The terms of spin 1 of f⁴ with a reversed quadrupole force: a test of Hund's first rule by pair counting

Four electrons occupy the 14 states of one l = 3 shell, without spin–orbit coupling. They interact with the Slater–Condon parameters F₂ = −20, F₄ = 9 and F₆ = 1 (F₂ = F²/225, F₄ = F⁴/1089, F₆ = F⁶/7361.64, and F⁰ is dropped). Bound E, the lowest of the 22 terms of spin 1, and compare it with the term that Hund's rules pick.

After allowing for any numerical error, bounds are rounded outwards (lower ones down, upper ones up). Gaps and percentages come from the printed numbers.

H = Σ V_λ n_λ, where n_λ counts the pairs of orbital angular momentum λ, and the V_λ for λ = 0, 1, … are
¹S: 60 F₂ + 198 F₄ + 1716 F₆ = 2298
³P: 45 F₂ + 33 F₄ − 1287 F₆ = −1890
¹D: 19 F₂ − 99 F₄ + 715 F₆ = −556
³F: −10 F₂ − 33 F₄ − 286 F₆ = −383
¹G: −30 F₂ + 97 F₄ + 78 F₆ = 1551
³H: −25 F₂ − 51 F₄ − 13 F₆ = 28
¹I: 25 F₂ + 9 F₄ + F₆ = −418
Hund's term ⁵I occurs once and contains the determinant with m = 3, 2, 1, 0 up. That has n₁ = 3/7, n₃ = 5/3 and n₅ = 82/21, so E(⁵I) = −1339. Likewise m = 3, 2, 1 up and m = 3 down is a ³M state with n₃ = 2/3, n₄ = 3/11, n₅ = 10/3 and n₆ = 19/11, so E ≤ −461.

Minimizing ⟨H⟩ over mean n_λ ≥ 0, under conditions that every state obeys, bounds E from below. Of the 6 pairs, spin 1 makes Y = n₁ + n₃ + n₅ = S(S + 1)/2 + 3·4·2/8 = 4 triplets. So E ≥ −8672, at n₁ = 4 and n₂ = 2. The squares of the charge and spin multipoles of rank k ≤ 6 can't be negative: G_k = 4 + 2 Σ R_k n_λ ≥ 0 and G′_k = 12 + 2 (Σ_(λ odd) − 3 Σ_(λ even)) R_k n_λ ≥ 0, with the 6j symbol R_k = 7(−1)^λ{3 3 λ; 3 3 k}. With v particles unpaired (the seniority), the quasi-spin Casimir gives n₀ = (4 − v)(12 − v)/28. The levels divide into 3 with v = 2 and 19 with v = 4, so n₀ ≤ 5/7.

Each step imposes the violated condition that raises the bound most. Bounds come from the unrounded minima.
1. G₁ = 4 − (12 n₀ + 11 n₁ + 9 n₂ + 6 n₃ + 2 n₄ − 3 n₅ − 9 n₆)/6 is −19/3 there. Imposing G₁ ≥ 0 gives E ≥ −8122, at n₁ = 27/7, n₅ = 1/7 and n₆ = 2. In its place, G₆ (which was −0.33) would give −8242.
2. G₆ = 4 + (1716 n₀ − 1287 n₁ + 715 n₂ − 286 n₃ + 78 n₄ − 13 n₅ + n₆)/858 is −1.79 there. Imposing G₆ ≥ 0 gives E ≥ −6606, at n₁ ≈ 3.02, n₂ ≈ 0.651, n₅ ≈ 0.980 and n₆ ≈ 1.35. In its place, G′₁ (which was −4.0) would give −7346.
Now all 13 hold. The linear program's multipliers give a certificate, in which no term after the first is negative in this sector. Using Σ n_λ = 6,
H = −323676/49 + 2004 n₀ + (1971/7) n₃ + 2409 n₄ + (1971/7) G₁ + (41613/49) G₆ + (5190/7) (Y − 4) ≥ −323676/49.

The best S = 1 vector in 27 determinants, with n_λ ≈ 0.04, 1.78, 0.86, 1.16, 0.13, 1.07, 0.97, gives E ≤ −4348. Its excess of 2258 over −6606 comes from the certificate's terms (multiplier times value in the unrounded state), led by (41613/49)·1.74 for G₆ (65%), (1971/7)·1.16 for n₃ (14%), 2409·0.134 for n₄ (14%), 2004·0.0407 for n₀ (4%) and (1971/7)·0.167 for G₁ (2%). The other 1% is rounding. The linear program (3 ms) leaves a gap of 75% of 3009, that vector's distance to ⁵I. For O cubic in the fermion operators, O†O + OO† ≥ 0 has no three-body part. These T1 and T2 conditions (90 ms) raise the bound to −5840 (gap 50%).
So −4501 ≤ E − E(⁵I) ≤ −3009, with the lower bound from the run with T1 and T2, whose own certificate isn't printed. The trial state proves that ⁵I isn't the ground term.

Lower and upper bounds on the lowest term of each spin, measured from ⁵I:
S | how many | linear program | + T1, T2 | at most
2 | 5 | −3425 | −3008 | −2465
1 | 22 | −5267 | −4501 | −3009
0 | 20 | −5723 | −5172 | −4648
The ground state has S = 0, and a change of spin costs at least 147.